A particle in a polyiamond of 38 triangles

·· ·· ▲A ▼B ▲C ▼D ▲E ▼F ·· ·· ··
·· ·· ▼G ▲H ▼I ▲J ▼K ▲L ▼M ▲N ··
·· ▼O ▲P ▼Q ▲R ▼S ▲T ▼U ▲V ▼W ▲X
·· ▲Y ▼Z ▲a ▼b ▲c ▼d ▲e ▼f ·· ··
▲g ▼h ▲i ▼j ·· ▼k ▲l ·· ·· ·· ··

These equilateral triangles of side 1 are joined along their common edges. Bound the lowest eigenvalue λ₁ of the continuum −∇² with hard walls. Where is the particle?

Bounds are rounded outwards (lower ones down, upper ones up), and the tabulated levels μ are rounded down. Gaps come from the printed bounds.

The area is 19√3/2, so Faber–Krahn gives λ₁ ≥ 1.104. Along the three lattice directions, chord lengths ℓ are at most (5, 5, 5) in Q and R; (5, 5, 4) in H, S and b; (5, 4, 4) in I, J, K, T, U and c. Each chord costs at least π²/ℓ², |∇ψ|² is 2/3 of the three squared derivatives' sum, and no triangle, listed or not, has a smaller Σ1/ℓ² than the first, so λ₁ ≥ (2π²/3)(1/25 + 1/25 + 1/25) ≥ 0.7895.

Crouzeix–Raviart functions are linear on each triangle and match only at edge midpoints. Their lowest level μ obeys μu = 16u − 4s, where s sums u over the other edges of an edge's two triangles. By Collatz–Wielandt, the largest s/u for any positive u on the 46 inner edges bounds μ from below:

edge | u | s | s/u ≤
AB | 11 | 14 + 26 = 40 | 3.637
AG | 14 | 11 + 39 = 50 | 3.572
BC | 26 | 11 + 29 + 53 = 93 | 3.577
CD | 29 | 26 + 53 + 27 = 106 | 3.656
CI | 53 | 26 + 29 + 64 + 76 = 195 | 3.680
DE | 27 | 29 + 21 + 49 = 99 | 3.667
EF | 21 | 27 + 49 = 76 | 3.620
EK | 49 | 27 + 21 + 74 + 59 = 181 | 3.694
GH | 39 | 14 + 64 + 66 = 144 | 3.693
HI | 64 | 53 + 39 + 66 + 76 = 234 | 3.657
HQ | 66 | 39 + 64 + 59 + 80 = 242 | 3.667
IJ | 76 | 53 + 64 + 74 + 89 = 280 | 3.685
JK | 74 | 49 + 76 + 89 + 59 = 273 | 3.690
JS | 89 | 76 + 74 + 91 + 87 = 328 | 3.686
KL | 59 | 49 + 74 + 36 + 59 = 218 | 3.695
LM | 36 | 59 + 59 + 14 = 132 | 3.667
LU | 59 | 59 + 36 + 72 + 51 = 218 | 3.695
MN | 14 | 36 + 15 = 51 | 3.643
NW | 15 | 14 + 29 + 12 = 55 | 3.667
OP | 28 | 59 + 43 = 102 | 3.643
PQ | 59 | 66 + 28 + 43 + 80 = 217 | 3.678
PZ | 43 | 28 + 59 + 27 + 44 = 158 | 3.675
QR | 80 | 66 + 59 + 91 + 79 = 295 | 3.688
RS | 91 | 89 + 80 + 79 + 87 = 335 | 3.682
Rb | 79 | 80 + 91 + 59 + 62 = 292 | 3.697
ST | 87 | 89 + 91 + 72 + 69 = 321 | 3.690
TU | 72 | 59 + 87 + 69 + 51 = 266 | 3.695
Td | 69 | 87 + 72 + 56 + 39 = 254 | 3.682
UV | 51 | 59 + 72 + 29 + 27 = 187 | 3.667
VW | 29 | 15 + 51 + 27 + 12 = 105 | 3.621
Vf | 27 | 51 + 29 + 18 = 98 | 3.630
WX | 12 | 15 + 29 = 44 | 3.667
YZ | 27 | 43 + 12 + 44 = 99 | 3.667
Yh | 12 | 27 + 6 + 8 = 41 | 3.417
Za | 44 | 43 + 27 + 59 + 31 = 160 | 3.637
ab | 59 | 79 + 44 + 31 + 62 = 216 | 3.662
aj | 31 | 44 + 59 + 11 = 114 | 3.678
bc | 62 | 79 + 59 + 56 + 35 = 229 | 3.694
cd | 56 | 69 + 62 + 35 + 39 = 205 | 3.661
ck | 35 | 62 + 56 + 10 = 128 | 3.658
de | 39 | 69 + 56 + 18 = 143 | 3.667
ef | 18 | 27 + 39 = 66 | 3.667
gh | 6 | 12 + 8 = 20 | 3.334
hi | 8 | 12 + 6 + 11 = 29 | 3.625
ij | 11 | 31 + 8 = 39 | 3.546
kl | 10 | 35 | 3.500

So μ ≥ 16 − 4×292/79 = 96/79, from Rb. Liu's bound 1/λ₁ ≤ 1/μ + (0.1893h)² allows for what such functions miss on triangles of side h. With h = 1 it gives λ₁ ≥ 1.164. From above, take a continuous piecewise linear ψ with these values on the lattice with h = 1/2, where dots lie on the wall:

             ·   ·   ·   ·   ·   ·   ·
           ·   3   5   6   6   3   ·
         ·   3   8  12  12   9   ·   ·   ·
           ·   7  14  17  16  12   7   3   ·
     ·   ·   ·  12  18  20  18  13   8   4   ·
       ·   3   9  16  19  19  16  11   6   2   ·
         ·   6  11  15  16  15  11   6   ·   ·   ·
       ·   3   7   9  10  10   8   5   ·
     ·   2   3   4   ·   4   ·   ·   ·
   ·   1   1   2   ·   ·   1   ·
 ·   ·   ·   ·   ·       ·   ·   ·

With Σψ² = 5975 and Σψψ′ = 16117 over neighbouring pairs, λ₁ ≤ 32(17925 − 16117)/(17925 + 16117) ≤ 1.700. On finer meshes, the same two methods give:

h | edges | μ | lower | upper | gap/upper | time
1/2 | 206 | 1.4342 | 1.416 | 1.687 | 16% | 10 ms
1/4 | 868 | 1.4974 | 1.492 | 1.597 | 6.6% | 20 ms
1/8 | 3560 | 1.5239 | 1.522 | 1.565 | 2.7% | 50 ms
1/16 | 14416 | 1.535 | 1.534 | 1.553 | 1.2% | 0.7 s (also bounding λ₂ to λ₅)

Given λ₂ ≥ 3.41 from the last mesh, Lehmann–Goerisch with 3161 quartic functions narrows this to 1.543361 ≤ λ₁ ≤ 1.543436.

From the largest down, the probabilities in the best trial state, and in brackets those of the Crouzeix–Raviart eigenvector at h = 1 (both uncertified), are S 12.2% (10.8%), J 10.1% (8.7%), R 9.4% (9.4%), T 9.2% (8.0%), I 6.5% (5.6%), U 6.1% (5.1%), K 5.4% (5.2%), Q 5.4% (6.3%), b 4.8% (6.0%), d 4.2% (4.2%), H 4.1% (4.3%), L 4.1% (3.8%) and the other 26 together 18.5% (22.6%).